Quantum bond vibrations in an acyclic C₁₀H₁₂ skeleton

In a Su–Schrieffer–Heeger model without Coulomb terms, 10 π electrons in all, each of spin ½, move on 10 carbon atoms, bonded along 1–2–3–4–5–6–7–8, 5–9–10. The one-electron matrix h has −t on each of the 9 bonds, and each t is the coordinate of its own untruncated oscillator, with the potential (t − 1)²/κ and the quantum ω. In units of an unstrained bond's hopping, κ = 0.4 and ω = 0.2. Enclose the ground energy E, counted from the free oscillators' zero-point energy.

Bounds are rounded outwards (lower ones down, upper ones up), and both terms of a bond's energy are rounded so as to lower it. The tables' gaps come from the printed numbers.

At t = 1, det(x + h) = x¹⁰ − 9x⁸ + 27x⁶ − 32x⁴ + 13x² − 1. The occupied Hückel levels are −2.064, −1.557, −1.268, −0.779, −0.315, which before rounding give −11.967. A Lewis structure that doubles 1–2, 3–4, 5–6, 7–8, 9–10, at t = 1.4, gives E ≤ −5·2.4 = −12.

At any geometry the electrons' energy is at least −tr|X|, with X = h − μ, and tr|X| ≤ tr(A + XA⁻¹X)/2 for every matrix A > 0. That is quadratic in the t's, so H lies above a set of softened harmonic oscillators. For μ = 0 and a diagonal A, each atom adds −A/2. A bond gains −ct², with c the mean of 1/A on its two atoms, and its ground energy is −c/(1 − κc) + (ω/2)(√(1 − κc) − 1).
A = 1.8, as in McClelland's bound, gives E ≥ −10·0.9 − 9(0.7143 + 0.0119) = −15.5358. Better, take A = 1.4 on the three atoms with one bond, 1.8 on the six atoms with two bonds and 2.2 on the one atom with three bonds:
three bonds of type 1–2: c = 40/63, 1 − κc = 47/63, energy −0.8511 − 0.0137
three bonds of type 2–2: c = 5/9, 1 − κc = 7/9, energy −0.7143 − 0.0119
three bonds of type 2–3: c = 50/99, 1 − κc = 79/99, energy −0.633 − 0.0107
So E ≥ −(3·1.4 + 6·1.8 + 1·2.2)/2 − 3·0.8648 − 3·0.7262 − 3·0.6437 = −15.3041.

From above, relaxing the bonds to t = 1 + κp, with p the bond order, moves the levels to −2.55, −1.98, −1.63, −1.08, −0.49, at an elastic cost of 1.755. From the unrounded levels, that determinant gives E ≤ −13.697, and mixing in states with one phonon and one electron–hole pair gives E ≤ −13.728 (10 ms). The unrounded levels' HOMO–LUMO gap goes from 0.630 to 0.978. The tables give upper minus lower bound relative to the upper bound's gain over Hückel, here 1.761. The choice A = |X|, with μ at the Fermi level, makes the inequality exact at one geometry. At the relaxed one its diagonal is 1.22, 1.73, 1.60, 1.60, 1.92, 1.51, 1.74, 1.19, 1.70, 1.25. The first two rows are worked above, and each later bound is a separate certificate with a full matrix A.
A | E ≥ | gap
a number | −15.5358 | 103%
by number of bonds | −15.3041 | 90%
|X| with every t ≈ 1.27 | −13.983 | 14%
|X| at the relaxed geometry | −13.871 | 8.1%
optimized (4 ms) | −13.867 | 7.9%

At the relaxed geometry the comparison potential touches the true one and is convex, so for classical nuclei that geometry is the global minimum (to 10⁻⁶ in energy). The optimized A leaves frequencies of 0.72, 0.75, 0.76, 0.78, 0.81, 0.86, 0.88, 0.88, 0.90 times ω. Against the determinant it loses 0.170, 2.0% of that in the potential's minimum and 98.0% in zero-point energy, while the phonon admixture gains 0.031. Uncertified:
bonds | Hückel p | relaxed t | mean t in the lower bound
1–2 | 0.87 | 1.36 | 1.35
2–3 | 0.49 | 1.17 | 1.18
3–4 | 0.78 | 1.33 | 1.32
4–5 | 0.48 | 1.17 | 1.18
5–6 | 0.69 | 1.30 | 1.29
5–9 | 0.43 | 1.15 | 1.16
6–7 | 0.52 | 1.18 | 1.19
7–8 | 0.85 | 1.35 | 1.35
9–10 | 0.90 | 1.37 | 1.36

one change | range of relaxed t | E ≥, relaxed A | E ≥, optimized A | E ≤ | gap
ω = 0.03 | as above | −13.724 | −13.724 | −13.702 | 1.3%
ω = 0.3 | as above | −13.957 | −13.949 | −13.741 | 12%
ω = 0.5 | as above | −14.130 | −14.110 | −13.766 | 19%
ω = 1 | as above | −14.563 | −14.490 | −13.814 | 37%
κ = 0.1 | 1.04 to 1.09 | −12.446 | −12.446 | −12.404 | 9.6%
κ = 0.2 | 1.08 to 1.18 | −12.922 | −12.921 | −12.843 | 8.9%
κ = 0.3 | 1.12 to 1.27 | −13.397 | −13.395 | −13.284 | 8.4%
κ = 1.2 | 1.37 to 2.14 | −17.657 | −17.650 | −17.354 | 5.5%
κ = 1.5 | 1.43 to 2.43 | −19.086 | −19.080 | −18.748 | 4.9%